Gap of a frustration-free condensate with 4 modes

N bosons with annihilators a, b, c, d have the Hamiltonian H/N, where H = B₁†B₁ + 2B₂†B₂ + 2B₃†B₃ + 2B₄†B₄ + 2B₅†B₅ + B₆†B₆ + B₇†B₇ and
B₁ = ab − ac
B₂ = ab − ad
B₃ = b² − bd
B₄ = b² − d²
B₅ = bc − c²
B₆ = bd − d²
B₇ = c² − cd
Bound the least nonzero level Δ as N → ∞.

All bounds are rounded outwards (lower ones down, upper ones up). The percentage width comes from the printed bounds.

H is a sum of positive terms hᵢⱼ, one for each pair of particles. On monomials in the creation operators it acts by differentiation, and is an integer matrix. It conserves n(b) + n(c) + n(d). Two particles: H = [[3,−1,−2], [−1,1,0], [−2,0,2]] on ab,ac,ad; H = [[8,−2,−4], [−4,3,−2], [−4,−1,6]] on b²,bd,d²; H = [[2,−4,0], [−2,6,−1], [0,−2,1]] on bc,c²,cd; and H = 0 on any other pair. So a pair term has norm at most 11.373.

Upper bounds. A condensate φ on which every B vanishes has zero energy. Move one boson to an eigenvector of the weighted sum of ∇B∇Bᵀ/|φ|². That state is an eigenstate of H/N up to an error of order 1/√N, so each nonzero eigenvalue x is at least Δ. A search for condensates with low x gave these examples. By amplitudes a:b:c:d,
1:0:0:0 has [[0,0,0,0], [0,3,−1,−2], [0,−1,1,0], [0,−2,0,2]], x²(x² − 6x + 6) = 0, so Δ ≤ 3 − √3 ≤ 1.268.
0:1:0:1 has [[1,0,0,0], [0,11,0,−11], [0,0,3,0], [0,−11,0,11]]/2, x(2x − 1)(2x − 3)(x − 11) = 0, so Δ ≤ 1/2.
0:1:1:1 has [[0,0,0,0], [0,13,−2,−11], [0,−2,3,−1], [0,−11,−1,12]]/3, x²(3x² − 28x + 35) = 0, so Δ ≤ (14 − √91)/3 ≤ 1.487.
6:1:1:1 has [[0,0,0,0], [0,121,−38,−83], [0,−38,39,−1], [0,−83,−1,84]]/39, x²(507x² − 3172x + 3275) = 0, so Δ ≤ 1.305.
1:1:1:1 has [[0,0,0,0], [0,16,−3,−13], [0,−3,4,−1], [0,−13,−1,14]]/4, x²(16x² − 136x + 165) = 0, so Δ ≤ (17 − 2√31)/4 ≤ 1.467.
1:2:2:2 has [[0,0,0,0], [0,55,−9,−46], [0,−9,13,−4], [0,−46,−4,50]]/13, x²(169x² − 1534x + 1902) = 0, so Δ ≤ (59 − √1579)/13 ≤ 1.482.

Lower bounds. H² sums products of pair terms that coincide (≥ 0), share one particle (T) or are disjoint (R ≥ 0). If T + tR ≥ κH for n particles and some fixed t, averaging over the n-subsets of N particles gives T + tR(n − 3)/(N − 3) ≥ κH(N − 2)/(n − 2). For large N the left side is at most H², so Δ ≥ κ/(n − 2). For n = 3, κ is the least generalized eigenvalue away from the zero mode. On the classes of connected states on which H acts:
a²b,a²c,a²d: H = [[6,−2,−4], [−2,2,0], [−4,0,4]], T = [[28,−8,−20], [−8,4,4], [−20,4,16]], κ² − 6κ + 6 = 0, κ = 3 − √3
ab²,abc,abd,ac²,acd,ad²: H = [[14,−1,−4,0,0,−4], [−2,6,0,−6,−2,0], [−8,0,8,0,−1,−6], [0,−3,0,8,−1,0], [0,−2,−1,−2,4,0], [−4,0,−3,0,0,10]], T = [[130,−16,−48,6,6,−20], [−32,32,8,−40,−8,8], [−96,8,74,2,−8,−54], [6,−20,1,34,−1,0], [12,−8,−8,−2,10,2], [−20,4,−27,0,1,64]], 731κ⁵ − 17698κ⁴ + 144470κ³ − 443108κ² + 283680κ + 375744 = 0, κ = −0.6125
b³,b²d,bd²,d³: H = [[24,−4,−4,0], [−12,14,−6,−12], [−12,−6,12,−6], [0,−4,−2,18]], T = [[408,−92,−68,72], [−276,202,−46,−192], [−204,−46,148,−102], [72,−64,−34,222]], 7κ³ − 286κ² + 3743κ − 15872 = 0, κ = 10.47
b²c,bc²,bcd,c³,c²d,cd²: H = [[12,−4,−2,0,0,−4], [−4,10,−1,−12,0,0], [−4,−2,6,0,−4,−2], [0,−4,0,18,−2,0], [0,0,−2,−6,8,−2], [−4,0,−1,0,−2,8]], T = [[72,−52,−14,48,16,−24], [−52,96,−1,−240,20,18], [−28,−2,22,48,−20,−10], [16,−80,8,246,−38,4], [16,20,−10,−114,36,−14], [−24,18,−5,12,−14,26]], 267κ⁵ − 7118κ⁴ + 54578κ³ − 124668κ² − 5837κ + 95450 = 0, κ = −0.7650
That proves nothing.
For n = 4, t = 1, κ is the least generalized eigenvalue away from the zero mode. On the classes of connected states on which H acts:
a³b,a³c,a³d: H = [[9,−3,−6], [−3,3,0], [−6,0,6]], T + R = [[84,−24,−60], [−24,12,12], [−60,12,48]], κ² − 12κ + 24 = 0, κ = 6 − 2√3
a²b²,a²bc,a²bd,a²c²,a²cd,a²d²: H = [[20,−2,−6,0,0,−4], [−4,10,0,−8,−4,0], [−12,0,13,0,−2,−10], [0,−4,0,10,−1,0], [0,−4,−2,−2,7,0], [−4,0,−5,0,0,14]], T + R = [[352,−52,−140,16,20,−24], [−104,112,28,−104,−44,16], [−280,28,232,4,−32,−180], [16,−52,2,80,2,0], [40,−44,−32,4,48,12], [−24,8,−90,0,6,176]], 419κ⁵ − 21040κ⁴ + 377150κ³ − 2913084κ² + 8875392κ − 6073440 = 0, κ = 0.9417
the 10 states connected to ab³: κ = −0.4922
b⁴,b³d,b²d²,bd³,d⁴: H = [[48,−6,−4,0,0], [−24,33,−10,−12,0], [−24,−15,26,−12,−24], [0,−12,−8,27,−12], [0,0,−4,−3,36]], T + R = [[2016,−372,−184,120,96], [−1488,1206,−324,−444,384], [−1104,−486,896,−324,−1032], [480,−444,−216,786,−552], [96,96,−172,−138,1104]], κ = 21.59
the 10 states connected to b³c: κ = 0.02227
That proves nothing.

Lower bounds on Δ as n grows. Knabe's version uses only the n-particle gap ε and the pair term's norm, and the other columns are κ/(n − 2):
n | largest matrix | gap ε of H ≥ | Knabe (ε − 11.373)/(n − 2) | t = 0 | t = 1 | t = 100 | seconds
3 | 6 | 1.688 | none | fails (≈ −0.77) | fails (≈ −0.77) | fails (≈ −0.77) | 0.02
4 | 10 | 1.997 | none | fails (≈ −0.27) | fails (≈ −0.25) | fails (≈ −0.10) | 0.03
5 | 15 | 2.315 | none | fails (≈ −0.15) | fails (≈ −0.099) | 0.136 | 0.04
7 | 28 | 3.016 | none | fails (≈ −0.037) | 0.0456 | 0.356 | 0.07
10 | 55 | 4.224 | none | 0.0313 | 0.168 | 0.460 | 0.2
15 | 120 | 6.541 | none | 0.0855 | 0.295 | 0.4904 | 0.5
25 | 325 | 11.55 | 0.00769 | 0.129 | 0.403 | 0.4961 | 5

So 0.4961 ≤ Δ ≤ 1/2, a width of 0.78% of the upper bound. A worst state (uncertified) at n = 25, t = 100 has mean composition 4:48:≈0:48%, against 0:50:0:50% for the best condensate above.